Two protons and two neutrons in the 0f7/2 shell with a schematic force: bounds on the lowest I = 4, T = 0 level

Two protons and two neutrons occupy one j = 7/2 orbit, a finite basis of 16 states. In MeV,
H = −3 n₀ + n₁ − 3 n₂ + 3 n₃ + 2 n₄ + 3 n₅ − n₆ − 2 n₇,
where n_J counts the pairs of angular momentum J = 0, …, 7 (isospin 1 for even J, 0 for odd). Bound E, the lowest of the five levels with total spin I = 4 and isospin T = 0.

Bounds are rounded outwards (lower ones down, upper ones up). Gaps and percentages come from the printed numbers.

⟨H⟩ depends only on the mean n_J ≥ 0, so minimizing it under any conditions that every state obeys bounds E from below. There are 4·3/2 = 6 pairs, so E ≥ 6·(−3) = −18. Written as a sum over pairs, T² fixes Y = n₀ + n₂ + n₄ + n₆ at T(T + 1)/2 + 3·4·2/8 = 3. Likewise I² fixes X = 2 n₁ + 6 n₂ + 12 n₃ + 20 n₄ + 30 n₅ + 42 n₆ + 56 n₇ at I(I + 1) + 4·2·j(j + 1) = 20 + 126 = 146. These sum rules give −13.78, at n₀ = 3, n₁ = 11/27 and n₇ = 70/27.

The square of the rank-k multipole operator (k = 2, …, 7) can't be negative. Recoupled into pairs, it is G_k = 4 + 2 Σ R_k(J) n_J ≥ 0, with R_k(J) = −8(−1)^J{7/2 7/2 J; 7/2 7/2 k} (a 6j symbol). The isovector one (k ≥ 1) is G′_k = 12 + 2 (Σ_(J even) − 3 Σ_(J odd)) R_k(J) n_J ≥ 0. The SO(5) quasi-spin Casimir gives n₀ = [(4 − v)(18 − v)/4 + t(t + 1)]/8 at seniority v and reduced isospin t. State counting allows (v, t) = (2, 1) and (4, 0), with n₀ = 5/4 and 0, so n₀ ≤ 5/4.

Of these 14 inequalities the minimum violates five. Each step imposes the violated one that raises the bound most. Only the closest runners-up are named.
1. G′₁ = 12 − (126 n₀ − 354 n₁ + 102 n₂ − 234 n₃ + 46 n₄ − 18 n₅ − 42 n₆ + 294 n₇)/63 is −80/21 there. Imposing G′₁ ≥ 0 gives E ≥ −12.95, at n₀ = 1/2, n₁ = 37/54, n₂ = 5/2 and n₇ = 125/54. In its place, n₀ ≤ 5/4 would give −13.20, G₇ (which was −1.4) would give −13.42 and G₃ (which was −1.4) would give −13.51.
Now all 14 hold. The linear program's multipliers give a certificate, in which no term after the first is negative in this sector. Using Σ n_J = 6,
H = −233/18 + (23/9) n₃ + 5 n₄ + (32/9) n₅ + 2 n₆ + (7/32) G′₁ − (85/36) (Y − 3) − (1/72) (X − 146) ≥ −233/18.
Leaving out one group at a time, the linear program falls to −13.20 without the G′_k, and can spare seniority, the even-rank G_k or the odd-rank G_k.

Trial states in this sector bound E from above. One of greatest G₂, with n_J ≈ 0.48, 0.46, 1.83, 0.47, 0.66, 0.08, 0.04, 1.99, gives E ≤ −7.49. The best I = 4, T = 0 vector in 49 determinants (30 ms), with n_J ≈ 0.25, 0.39, 2.22, 0.48, 0.45, 0.19, 0.08, 1.93, gives E ≤ −8.04. The best vector's excess of 4.91 MeV over −12.95 comes from the certificate's terms (multiplier times value in the unrounded state), led by 5·0.449 for n₄ (46%), (23/9)·0.483 for n₃ (25%), (32/9)·0.193 for n₅ (14%), (7/32)·2.66 for G′₁ (12%) and 2·0.0751 for n₆ (3%).

For O of the form a†a†a† (T1) or a†a†a (T2), the three-body terms of O†O + OO† ≥ 0 cancel, which leaves 37 matrix conditions on the n_J, of size ≤ 8. Step 1 violates four, above all T2 at rank 5/2 and isospin 3/2. That one implies 19 n₀ + 110 n₁ + 19 n₂ + 113 n₃ + 29 n₄ + 57 n₅ + 62 n₆ − 82 n₇ ≥ 0, where step 1 has −57, and this cut alone gives −11.69. With all 37, a minimum (uncertified) has n_J ≈ 1.04, 0.93, 1.50, 0.00, 0.00, 0.00, 0.45, 2.07.
conditions | E ≥ | gap | time
sum rules | −13.78 | 64% | <1 ms
linear program | −12.95 | 55% | 2 ms
+ T1 | −12.95 | 55% | 30 ms
+ T2 | −11.31 | 37% | 70 ms
Gaps to the upper bound are shares of the 8.90 MeV of binding below 0.86, the mean energy of all T = 0 states. So −11.31 ≤ E ≤ −8.04 MeV, with the lower bound from the T2 row, whose own certificate isn't printed.

Nearby spins have these numbers of levels, two lower bounds and upper bound.
I | levels | linear program | + T1, T2 | E ≤
0 | 3 | −12.28 | −11.93 | −11.52
2 | 4 | −12.42 | −11.75 | −10.44
3 | 2 | −12.34 | −11.18 | 2.13
4 | 5 | −12.95 | −11.31 | −8.04
5 | 2 | −12.84 | −10.75 | −1.37
6 | 5 | −12.50 | −10.59 | −5.22
7 | 2 | −12.12 | −10.01 | −4.36
8 | 3 | −11.67 | −9.52 | −3.67
The lowest T = 0 level lies at or below −11.52. Run on all 11 possible spins, listed or not, the linear program leaves I ≤ 8 for it, the least bound among the rest being −11.17 at I = 9. Adding T1 and T2 leaves I = 0 or 2, the least bound among the rest being −11.31 at I = 4.